4-state Potts model on the square lattice, with J₁, J₃ and J₄

The infinite square lattice consists of the integer points (x, y), with metric R² = x² + y². Each site has one of 4 colours s, and H = Σ J δ(sᵢ, sⱼ), counting each pair once, with couplings labelled by symmetry class.

class | R² | example | pairs per site
1 | 1 | (0,0) to (1,0) | 2
3 | 4 | (0,0) to (2,0) | 2
4 | 5 | (0,0) to (2,1) | 4

Bound the ground-state energy per site, E₀, for (J₁, J₃, J₄) = (−3, 1, 1), (3, −1, −1), (−5, 1, 1), (4, 1, −2), (−12, 13, −2) and (3, −2, −3).

With spatial averages P = ⟨δ(sᵢ, sⱼ)⟩, the energy per site is E = 2J₁P₁ + 2J₃P₃ + 4J₄P₄. An inequality that holds in every state of a small cluster can be averaged over all the cluster's symmetry images. That makes it a linear constraint on these moments in any configuration, periodic or not. Below, a, b, c, … are the values on a cluster's sites, in order, and brackets give the classes of their pairs. Each step adds a constraint that the last optimum violates, and minimizes E again. The steps were picked from a wider search, with the final certificate known.

For (−3, 1, 1), E = −6P₁ + 2P₃ + 4P₄. Term by term, E ≥ −6 at the moments (P₁, P₃, P₄) = (1, 0, 0).
On the straight row a (0,0), b (1,0), c (2,0) [ab, bc in class 1; ac in 3], weights 1, −1, 1 give ⟨Σ N²⟩ = 3 − 4P₁ + 2P₃ ≥ 1, or L₁ = 1 − 2P₁ + P₃ ≥ 0. Here N is the total weight of the sites of one colour, and 4 integers with a given sum have the least Σ N² when as equal as possible. It was −1 at the last optimum; now linear programming gives E ≥ −4 at (1, 1, 0).
On the right triangle a (0,0), b (2,0), c (0,1) [ac in 1; ab in 3; bc in 4], weights −1, 1, 1 give ⟨Σ N²⟩ = 3 − 2P₁ − 2P₃ + 2P₄ ≥ 1, or L₂ = 1 − P₁ − P₃ + P₄ ≥ 0. It was −1; now E ≥ −10/3 at (2/3, 1/3, 0).
On a (−1,−1), b (0,0), c (1,0), d (0,1) [bc, bd in 1; ab, cd in a further class 2, with R² = 2; ac, ad in 4], weights 1, −1, 1, 1 give ⟨Σ N²⟩ = 4 − 4P₁ + 4P₄ ≥ 1+1, or L₃ = 1 − 2P₁ + 2P₄ ≥ 0. It was −1/3; now E ≥ −3 at (1/2, 0, 0).
The certificate is E + 3 = 2L₁ + L₃ + 2P₄, in which no term is negative. From above, a search of periodic cells suggests colour 1 at (0,0), (3,0), (0,3), (3,3); colour 2 at (1,2), (2,2), (1,3), (2,3); colour 3 at (0,1), (3,1), (0,2), (3,2); otherwise colour 4, with periods (4,0), (0,4) (16-site 4×4 cell). Per cell 16 of 32, 0 of 32 and 0 of 64 pairs are alike, which matches the optimum, so E₀ = −3.
Relative to the ordering energy (a uniformly random configuration’s energy minus this one’s), 3, the gap went 100%, 33%, 11%, 0, and dropping one constraint reopens it to 33% (L₁) or 11% (L₃). For general couplings the multipliers are 2J₃ on L₁, −J₁ − 2J₃ on L₃ and 2J₁ + 4J₃ + 4J₄ on P₄. Varying J₄ alone, the proof holds for J₄ ≥ 1/2. Below 1/2 the structure is beaten by colour 1 where y ≡ 0, 1 mod 4; otherwise colour 2 (4-site cell), with moments (3/4, 1/2, 1/4).

For (3, −1, −1), E = 6P₁ − 2P₃ − 4P₄. With L₁ to L₃, E ≥ −6 at (0, 1, 1).
On the sites of L₂, weights 1, −1, 1 give ⟨Σ N²⟩ = 3 + 2P₁ − 2P₃ − 2P₄ ≥ 1, or L₄ = 1 + P₁ − P₃ − P₄ ≥ 0. It was −1; now E ≥ −4 at (0, 0, 1).
On (0,0), (2,0), (1,2) [ab in 3; ac, bc in 4], weights 1, 1, −1 give ⟨Σ N²⟩ = 3 + 2P₃ − 4P₄ ≥ 1, or L₅ = 1 + P₃ − 2P₄ ≥ 0. It was −1; now E ≥ −10/3 at (0, 1/3, 2/3).
On the sites of L₃, weights −1, 1, 1, 1 give ⟨Σ N²⟩ = 4 + 4P₁ − 4P₄ ≥ 1+1, or L₆ = 1 + 2P₁ − 2P₄ ≥ 0. It was −1/3; now E ≥ −3 at (0, 1/2, 1/2).
The certificate is E + 3 = 2L₄ + L₆ + 2P₁. Take colour 1 where 2x + y ≡ 0 mod 4; colour 2 for 3; colour 3 for 1; otherwise colour 4 (4-site cell). Per cell 0 of 8, 4 of 8 and 8 of 16 pairs are alike, which matches the optimum, so E₀ = −3.
Relative to the ordering energy, 3, the gap went 100%, 33%, 11%, 0, and dropping one constraint reopens it to 33% (L₄) or 11% (L₆). The simpler choice of colour 1 where x + y ≡ 0 mod 2; otherwise colour 2 (2-site √2×√2 cell) has moments (0, 1, 0), so the certificate's nonzero term is L₆ = 1, and it lies 1 above the lower bound.

For (−5, 1, 1), E = −10P₁ + 2P₃ + 4P₄. With L₁ to L₆, E ≥ −11/2 at (3/4, 1/2, 1/4).
The certificate is E + 11/2 = 3L₁ + L₂ + (3/2)L₃. Take colour 1 where y ≡ 0, 1 mod 4; otherwise colour 2 (4-site cell). Per cell 6 of 8, 4 of 8 and 4 of 16 pairs are alike, which matches the optimum, so E₀ = −11/2.
Relative to the ordering energy, −1 + 11/2 = 9/2, dropping one constraint reopens the gap to 56% (L₁), 11% (L₂) or 11% (L₃). For general couplings the multipliers are −J₁ − 2J₄ on L₁, −J₁ − 2J₃ − 2J₄ on L₂ and (J₁ + 2J₃ + 6J₄)/2 on L₃. Varying J₄ alone, the proof holds for 1/2 ≤ J₄ ≤ 3/2. Below 1/2 the structure is beaten by colour 1 everywhere, with moments (1, 1, 1). Above 3/2 it is beaten by colour 1 at (0,0), (3,0), (0,3), (3,3); colour 2 at (1,2), (2,2), (1,3), (2,3); colour 3 at (0,1), (3,1), (0,2), (3,2); otherwise colour 4, with periods (4,0), (0,4) (16-site 4×4 cell), with moments (1/2, 0, 0).

For (4, 1, −2), E = 8P₁ + 2P₃ − 8P₄. With L₁ to L₆, E ≥ −4 at (0, 0, 1/2).
The certificate is E + 4 = 2L₅ + 2L₆ + 4P₁. Take colour 1 where x − y ≡ 0 mod 3; colour 2 for 1; otherwise colour 3 (3-site cell). Per cell 0 of 6, 0 of 6 and 6 of 12 pairs are alike, which matches the optimum, so E₀ = −4.
Relative to the ordering energy, 1/2 + 4 = 9/2, dropping one constraint reopens the gap to 15% (L₆). Dropping just L₅ costs nothing. As P₄ = 1/2 − (1/2)L₆ + P₁, any configuration within ε of E₀ has 1/2 − (1/4)ε ≤ P₄ ≤ 1/2 + (1/4)ε.

For (−12, 13, −2), E = −24P₁ + 26P₃ − 8P₄. With L₁ to L₆, E ≥ −16 at (1/2, 0, 1/2).
The certificate is E + 16 = 12L₁ + 4L₅ + 10P₃. Take colour 1 where x − y ≡ 0, 1 mod 4; otherwise colour 2 (4-site cell). Per cell 4 of 8, 0 of 8 and 8 of 16 pairs are alike, which matches the optimum, so E₀ = −16.
Relative to the ordering energy, −3/2 + 16 = 29/2, dropping one constraint reopens the gap to 83% (L₁) or 28% (L₅). As P₁ = 1/2 − (1/2)L₁ + (1/2)P₃, any configuration within ε of E₀ has 1/2 − (1/24)ε ≤ P₁ ≤ 1/2 + (1/20)ε.

For (3, −2, −3), E = 6P₁ − 4P₃ − 12P₄. With L₁ to L₆, E ≥ −10 at (1, 1, 1).
The certificate is E + 10 = 6L₄ + 2L₅ + 2(1 − P₄). Take colour 1 everywhere. Per cell 2 of 2, 2 of 2 and 4 of 4 pairs are alike, which matches the optimum, so E₀ = −10.
Relative to the ordering energy, −5/2 + 10 = 15/2, dropping one constraint reopens the gap to 40% (L₄) or 13% (L₅). For general couplings the multipliers are 2J₁ on L₄, 2J₁ + 2J₃ on L₅ and −6J₁ − 4J₃ − 4J₄ on (1 − P₄). Varying J₃ alone, the proof holds for −3 ≤ J₃ ≤ −3/2.

The searches whose results were kept took 0.01 s, with candidate clusters and inequalities already listed.